48 particles with the Yukawa repulsion exp(−5r)/r in a periodic 3D cell

48 identical classical particles lie in a periodic cell of volume 48, which is the primitive cell of an fcc lattice. They and their images interact by v(r) = exp(−5r)/r. Enclose e₀, the least value of the energy per particle e.

Bounds are rounded outwards (lower ones down, upper ones up). Gaps come from the printed bounds.

The edges are 4.079, 4.079, 4.079, and the wave exp(2πik·x) with indices (n₁ n₂ n₃) has k² = q/33.281, where q = 3n₁² + 3n₂² + 3n₃² − 2n₁n₂ − 2n₁n₃ − 2n₂n₃. Take Ewald's split v = s + w with s = ∫ exp(−τr²) exp(−6.25/τ) dτ/√(πτ) over τ > π, and let a hat denote the Fourier transform. Then e = b + ½ Σ s(r) + ½ Σ m ŵ(k). The first sum is over a particle's partners and images, averaged over particles, and the second over k ≠ 0, with m = |Σ exp(2πik·x)|²/2304. The constant is b = [ŵ(0) − w(0)]/2 = 0.012788. Both sums are nonnegative, so e₀ ≥ 0.01278.

A Bravais lattice fits if its reciprocal basis has integer indices with determinant ±48. The best found are:
basis | q | first three r (partners) | ½ Σ s | ½ Σ m ŵ | e, at most
(1 4 1) (3 0 3) (0 2 4) | 36, 36, 44 | 1.02 (2), 1.14 (8), 1.178 (2) | 0.00560 | 0.00282 | 0.02121
(2 −1 −2) (3 −1 2) (3 4 4) | 35, 40, 43 | 1.016 (2), 1.098 (2), 1.127 (2) | 0.0056472 | 0.0028049 | 0.02125
(3 −1 0) (3 3 0) (4 3 4) | 36, 36, 43 | 1.02 (2), 1.051 (2), 1.105 (2) | 0.00591 | 0.00289 | 0.02159
(2 −2 0) (4 2 0) (1 0 4) | 32, 44, 43 | 1.02 (2), 1.088 (4), 1.127 (2) | 0.00592 | 0.00296 | 0.02167
The best of 304 numerical descents is lower by 0.00016. A particle's nearest partners average 2 at 1.05, 2 at 1.07, 2 at 1.13, 4 at 1.17 and 2 at 1.20, and its verified energy gives e₀ ≤ 0.02105.

Following Delsarte and Yudin, move a function g(x) = Σ g_k cos(2πk·x)/48 from the first sum to the second. Both stay nonnegative if g lies below s summed over images and g_k ≥ −ŵ(k), and the bound rises by [g₀ − g(0)]/2. Linear programs find g, and Taylor bounds on boxes prove the inequality. Gaps are relative to the 0.00826 between b and the upper bound. Unused waves have g_k = 0, so their ½ Σ m ŵ is dropped, which is listed for the best trial on the same scale. The relaxed (dual) optimum can give an unused wave an impossible m ≤ −0.002, and the first with k² < 5.5 is named.
q up to | waves | lower bound | gap | dropped | violated | seconds
12 | 58 | 0.01401 | 85% | 34% | m(2 2 0) = −0.83 | 0.2
24 | 136 | 0.01613 | 60% | 34% | m(3 3 1) = −0.15 | 0.2
40 | 282 | 0.01763 | 41% | 16% | m(5 4 3) = −0.016 | 0.6
80 | 748 | 0.02015 | 11% | under 0.1% | m(5 5 1) = −0.097 | 1.9
120 | 1410 | 0.02030 | 9.1% | under 0.1% | m(7 6 6) = −0.038 | 7.9
160 | 2108 | 0.02031 | 9.0% | under 0.1% | m(9 5 4) = −0.064 | 17
So 0.02031 ≤ e₀ ≤ 0.02105.

Some waves of the best certificate, with m averaged over those related by symmetry (uncertified; 0 means zero within the solvers' tolerance):
indices | number | q | k | ŵ | ŵ + g_k | m, relaxed | m, trial
(1 1 1) | 8 | 3 | 0.300 | 0.0453 | 0.0612 | 0 | 0
(1 1 0) | 6 | 4 | 0.347 | 0.0396 | 0.0535 | 0 | 0
(2 1 1) | 12 | 8 | 0.490 | 0.0234 | 0.0312 | 0 | 0
(3 2 2) | 24 | 19 | 0.756 | 0.00602 | 0.00635 | 0 | 0
(3 2 1) | 24 | 20 | 0.775 | 0.00534 | 0.00534 | 0 | 0
(3 3 2) | 24 | 24 | 0.849 | 0.00334 | 0.00271 | 0 | 0
(3 3 1) | 24 | 27 | 0.901 | 0.00236 | 0.00148 | 0 | 0
(3 3 3) | 8 | 27 | 0.901 | 0.00236 | 0.00141 | 0 | 0
(4 2 2) | 12 | 32 | 0.981 | 0.00133 | 0.00036 | 0 | 0.012
(4 3 2) | 48 | 35 | 1.025 | 0.000949 | 0.00013 | 0 | 0.030
(3 3 0) | 6 | 36 | 1.040 | 0.000849 | 0 | 0.10 | 0
(4 3 3) | 24 | 36 | 1.040 | 0.000849 | 4.7×10⁻⁵ | 0 | 0
(4 3 1) | 24 | 40 | 1.096 | 0.000544 | 0 | 0.086 | 0.11
(4 4 3) | 24 | 43 | 1.137 | 0.000390 | 0 | 0.20 | 0.16
(4 4 2) | 24 | 44 | 1.150 | 0.000350 | 0 | 0.13 | 0.083
(4 4 4) | 8 | 48 | 1.201 | 0.000226 | 0 | 0.10 | 0
(4 4 1) | 24 | 51 | 1.238 | 0.000163 | 0 | 0.016 | 0
(5 3 3) | 24 | 51 | 1.238 | 0.000163 | 9.0×10⁻⁶ | 0 | 0
(5 3 2) | 24 | 52 | 1.250 | 0.000146 | 0 | 0.073 | 0.11
(5 4 3) | 48 | 56 | 1.297 | 9.51×10⁻⁵ | 0.00011 | 0 | 0
Over all waves, and from unrounded values, the trial's ½ Σ (ŵ + g_k) m is 39% of the gap, with 13% from (4 3 2), and its pairs' s − g is the rest.

The infinite fcc crystal has e = 0.02063. That lies within the enclosure, so no frustration is proved.